The vertical singlet–triplet gap of SeO, by partitioning

SeO has a bond of 1.65 Å, with z pointing from Se to O. Ĥ is the Coulomb Hamiltonian of 12 electrons (30 more are frozen) in 8 orbitals: 8σ² 9σ² 10σ² 4π⁴ 5π² of Hartree–Fock (ROHF) in cc-pVTZ, and the virtual combination closest to the STO-3G space. Its rounded integrals define a finite-basis problem, not the continuum one. Energies are in mEh, with totals counted from E(ROHF) = −2474.713 Eh. The spin-averaged Fock levels are 8σ −1317 (76% on O), 9σ −847 (73% on Se), 10σ −547 (58% on O), 4π −526 (69% on O), 5π −190 (71% on Se) and 11σ 340 (61% on Se). Percentages are uncertified weights of orbitals on atoms and, below, of vectors in excitations i → a of the ROHF determinant (only the largest are listed). The active orbitals are then relaxed to minimize the mean energy of the two states below (CASSCF), and keep their names.

Bound G = E(triplet) − E(singlet) between the lowest states of each spin in these orbitals (labels in C₂v), from growing sets of perturbatively selected configurations. Bounds are rounded outwards. Widths are taken from the printed bounds; other table entries, intermediate steps and diagnostics use unrounded values.

As an exception, the bounds on G come from the printed bounds on the two energies. The Ritz bound U is rounded up.

Each set starts from the heaviest configuration in its spin's lowest state, as found by an untimed diagonalization. The kept configurations give a Ritz bound U, with residual r. Replacing Ĥ's block among the others by anything smaller gives a lower bound, as a small Schur complement. Two choices are a flat floor q, and a scaled diagonal U + κ(D − U), with D each configuration's mean energy. The best q and κ are found from that whole block, and proved by Cholesky factorizations. For small r, the scaled bound is usually about U − e₂/κ, where e₂ = Σr²/(D − U) is the second-order correction.

The singlet (104 ¹A₁ states) starts from another filling of 5π². Left outside is a state that is 85% other fillings of 5π², too low for a useful κ. With a residual norm of 345.46 and q = −44, the flat bound is 10.51 − √(54.51² + 345.46²) ≈ −339.3.
kept | ms | U | ‖r‖ | q | flat bound | e₂ | κ | scaled bound | state that limits κ
1 | 2 | 65.1 | 345 | −44 | −339.3 | – | – | – | 85% other fillings of 5π²
3 | 2 | 23.9 | 287 | 192 | −222.5 | 86.7 | 0.38 | −156.7 | 73% 4π → 5π
7 | 2 | −25.7 | 187 | 200 | −219.2 | 22.0 | 0.45 | −148.0 | 69% 4π → 5π
15 | 2 | −37.0 | 127 | 203 | −147.6 | 9.52 | 0.47 | −85.8 | 68% 4π → 5π
27 | 2 | −43.9 | 86.5 | 644 | −75.8 | 4.26 | 0.64 | −59.5 | 40% 5π² → 11σ²
47 | 3 | −49.5 | 47.6 | 651 | −54.3 | 1.16 | 0.66 | −51.8 | 39% 5π² → 11σ²
With 27 kept, the scaled bound is 8.7 under the uncertified −50.807, and the flat one 25. Plain U − e₂ is no bound: with 7 kept it gives −47.7, above that −50.807.

The triplet (96 ³A₂ states) starts from ROHF's occupations. Its largest second-order terms are 58.1 (10σ 4π → 5π 11σ), 21.5 (4π² → 5π²) and 14.6 (10σ² → 11σ²). With a residual norm of 320.42 and q = 57, the flat bound is 34.01 − √(22.99² + 320.42²) ≈ −287.3.
kept | ms | U | ‖r‖ | q | flat bound | e₂ | κ | scaled bound | state that limits κ
1 | 2 | 11.1 | 320 | 57 | −287.3 | 128 | 0.21 | −225.6 | 96% 4π → 5π
5 | 2 | −24.4 | 245 | 61 | −235.3 | 67.7 | 0.34 | −150.3 | 95% 4π → 5π
7 | 2 | −39.2 | 225 | 410 | −141.6 | 40.2 | 0.64 | −104.1 | 54% 10σ → 11σ
14 | 2 | −61.7 | 158 | 417 | −112.2 | 14.9 | 0.67 | −84.4 | 66% 10σ → 11σ
25 | 2 | −71.4 | 78.4 | 424 | −84.6 | 3.62 | 0.68 | −77.0 | 64% 10σ → 11σ
43 | 2 | −74.3 | 40.5 | 446 | −78.7 | 0.866 | 0.72 | −75.7 | 63% 10σ → 11σ
With 25 kept, the scaled bound is 1.9 under the uncertified −75.132, and the flat one 9.5. Ignoring the signs outside the kept 25, as Gershgorin's discs do, would cut κ from 0.68 to 0.06.

Factorizations show that no other symmetry of either spin in this space falls below its bound. Row by row, with the better lower bound, G lies in [−290.7, 350.4], [−174.2, 132.3], [−78.4, 108.8], [−47.4, 24.1], [−33.1, −11.9] and [−26.2, −22.5]. The last is [−0.72, −0.61] eV, with a width of 15% of the uncertified |G| = 24.32 mEh. In this space the triplet is lower, as row 5 is the first to show.

Varying Se–O, with new orbitals and about 45% kept:
Se–O | singlet | energy | triplet | energy | G
1.40 Å | ¹A₁, 94% other fillings of 5π² | [39.34, 39.78] | ³A₂, 96% ROHF's occupations | [9.29, 10.29] | [−30.49, −29.05]
1.65 Å | ¹A₁, 86% other fillings of 5π² | [−51.8, −49.5] | ³A₂, 89% ROHF's occupations | [−75.7, −74.3] | [−26.2, −22.5]
1.90 Å | ¹A₁, 60% other fillings of 5π² | [−36.3, −32.4] | ³A₂, 64% ROHF's occupations | [−54.1, −50.6] | [−21.7, −14.3]
2.20 Å | ¹A₁, 45% 4π → 5π | [−5.7, 5.5] | ³A₂, 40% 4π → 5π | [−5.0, −2.3] | [−10.5, 3.4]
2.60 Å | ¹A₁, 71% 4π 10σ → 5π 11σ | [−9.9, 32.2] | ³A₂, 70% 4π 10σ → 5π 11σ | [34.4, 36.2] | [2.2, 46.1]

So G rises at each step up to 2.20 Å, and it has opposite signs at 1.90 Å and 2.60 Å.